Ground-state bootstrap of two coupled Kerr oscillators and one linear mode with two-photon driving

Bosonic modes a, b and c have, with no cut-off on the number of quanta,
  H = a†²a² − 0.25(a†² + a²) + 2b†²b² − b†b + 3(b†² + b²) + c†c + 2(a†b + b†a) − 0.5(a†c + c†a).
Bound its lowest eigenvalue E₀ on both sides.

Bounds, including derived ones, are rounded outwards (lower ones down, upper ones up). Widths and growth factors come from the printed numbers.

Means are taken in a ground state, averaged over (a, b, c) → (−a, −b, −c) and complex conjugation, so they are real. The equations of motion are
  [a, H] = 2a†a² − 0.5a† + 2b − 0.5c
  [b, H] = 4b†b² + 2a + 6b† − b
  [c, H] = −0.5a + c
Stationarity, ⟨[O, H]⟩ = 0, gives
  O = a²: 4⟨a†a³⟩ + 2⟨a²⟩ − ⟨a†a⟩ + 4⟨ab⟩ − ⟨ac⟩ − 0.5 = 0
  O = a†b: −2⟨a†b†a²⟩ + 4⟨b†²ab⟩ + 2⟨a†a⟩ + 6.5⟨ab⟩ − ⟨b†a⟩ − 2⟨b†b⟩ + 0.5⟨c†b⟩ = 0
  O = ab: 2⟨a†a²b⟩ + 4⟨b†ab²⟩ + 2⟨a²⟩ − ⟨ab⟩ + 5.5⟨b†a⟩ + 2⟨b²⟩ − 0.5⟨bc⟩ = 0
  O = b²: 8⟨b†b³⟩ + 4⟨ab⟩ + 2⟨b²⟩ + 12⟨b†b⟩ + 6 = 0
  O = c²: −⟨ac⟩ + 2⟨c²⟩ = 0
No operator lowers the ground energy, so ⟨O†[H, O]⟩ ≥ 0:
  O = a: −2⟨a†²a²⟩ + 0.5⟨a²⟩ − 2⟨b†a⟩ + 0.5⟨c†a⟩ ≥ 0
  O = a†: 2⟨a†²a²⟩ − 0.5⟨a²⟩ + 4⟨a†a⟩ + 2⟨b†a⟩ − 0.5⟨c†a⟩ ≥ 0
  O = b: −4⟨b†²b²⟩ − 2⟨b†a⟩ − 6⟨b²⟩ + ⟨b†b⟩ ≥ 0
  O = b†: 4⟨b†²b²⟩ + 2⟨b†a⟩ + 6⟨b²⟩ + 7⟨b†b⟩ − 1 ≥ 0
  O = a†a: ⟨a²⟩ − 2⟨b†a⟩ + 0.5⟨c†a⟩ ≥ 0
  O = a†b: 2⟨a†²b†a²b⟩ − 4⟨a†b†²ab²⟩ − 2⟨a†b†a²⟩ − 0.5⟨b†a²b⟩ − 6⟨a†ab²⟩ + 5⟨a†b†ab⟩ + 2⟨b†²ab⟩ − 0.5⟨b†c†ab⟩ − 4⟨b†²b²⟩ − 2⟨b†a⟩ − 6⟨b²⟩ + ⟨b†b⟩ ≥ 0

For a short certificate, H equals −12.1 + Σ v†Gv, where the positive pivots of G's Gaussian elimination show that it is a sum of squares:
  v = (b², b†b, b†a, a†b, a†a, b†², 1), G = [1.01343, −0.2486, 0.0338, −0.00732, −0.0175, 0, 2.711; −0.2486, 0.9067, 0.1151, −0.1151, −0.1323, 0.2486, −1.8611; 0.0338, 0.1151, 0.1524, 0, −0.2339, 0.00732, 0.4664; −0.00732, −0.1151, 0, 0.1122, 0.2339, −0.0338, 0.00115; −0.0175, −0.1323, −0.2339, 0.2339, 1, 0.0175, −1.30764; 0, 0.2486, 0.00732, −0.0338, 0.0175, 0.07987, −0.4802; 2.711, −1.8611, 0.4664, 0.00115, −1.30764, −0.4802, 11.82656], pivots ≈ 1.0, 0.85, 0.13, 0.094, 0.0082, 3.0×10⁻⁴, 0.085
    v†Gv = a†²a² + 2b†²b² − 1.46288a†a + 0.01464(a†b† + ab) + 0.81655(a†b + b†a) + 2.728(b†² + b²) − 2.38382b†b + 11.9863
  v = (c, b, a, b†, a†), G = [1, 0, −0.5, 0, 0; 0, 1.326, 1.237, 0.272, −0.2672; −0.5, 1.237, 1.407, 0.25256, −0.25; 0, 0.272, 0.25256, 0.05782, −0.05355; 0, −0.2672, −0.25, −0.05355, 0.05588], pivots ≈ 1.0, 1.3, 0.0030, 0.0016, 0.0013
    v†Gv = −0.25(a†² + a²) + 1.46288a†a − 0.01464(a†b† + ab) + 1.18345(a†b + b†a) − 0.5(a†c + c†a) + 0.272(b†² + b²) + 1.38382b†b + c†c + 0.1137
So E₀ ≥ −12.1.

By themselves, squares O†O with O above weight 2 add nothing, since their leading terms can't cancel. They count in the rows that impose both ⟨O†O⟩ ≥ 0 and ⟨O†[H, O]⟩ ≥ 0. The weights are 1 for a and b and 2 for c. The table has the least and greatest ⟨H⟩ that the constraints allow, for all O up to a weight, from exactly checked semidefinite duals. The width between them is relative to 0.702, the best upper bound's gain over the best coherent state, whose energy is about −10.491.

constraints | free moments | lower | upper | width | seconds
squares only | 31 | −11.452 | none | — | 0.04
both, weight 2 | 44 | −11.443 | −3.946 | 11 | 0.09
both, weight 3 | 143 | −11.269 | −10.953 | 0.45 | 6
both, weight 4 | 353 | −11.19328 | −11.1903 | 0.0042 | 44

A trial state with 18 oscillator states a mode gives E₀ ≤ −11.19308. With constraints left out at weight 3, each bound's distance from the opposite end of the best interval, [−11.19328, −11.19308], grows by the factor in brackets:

restriction | lower | upper
O above weight 2 only annihilates | −11.414 (×2.9) | −7.613 (×15)
O above weight 2 has at most one creation operator | −11.300 (×1.4) | −10.442 (×3.1)
no O above weight 2 mixes modes | −11.352 (×2.1) | −8.563 (×11)
⟨O†[H, O]⟩ ≥ 0 only to weight 2, stationarity kept | −11.271 (×1.0) | −10.791 (×1.7)
⟨O†O⟩ only to weight 2 | −11.381 (×2.5) | −8.542 (×11)

With ⟨H⟩ at most the trial state's energy, the constraints bound other means, beside uncertified values.

mean of | certified at weight 3 | an optimum with squares only
a†a | [1.40, 1.54] | 1.49
b†b | [2.192, 2.253] | 2.25
c†c | [0.278, 0.352] | 0.37
a†²a² | [1.22, 1.47] | 1.31
a†² + a² | [−1.86, −1.66] | −1.69
a†b + b†a | [−3.51, −3.31] | −3.47
a†b† + ab | [3.07, 3.28] | 3.17
a†b†ab | [2.90, 3.25] | 3.16

The best coherent state, rounded to a = −1.1i, b = 1.5i and c = −0.5i, gives E₀ ≤ −10.455. The ratio ⟨a†²a²⟩/⟨a†a⟩² is in [0.51, 0.75], so the number distribution is narrower than Poisson's.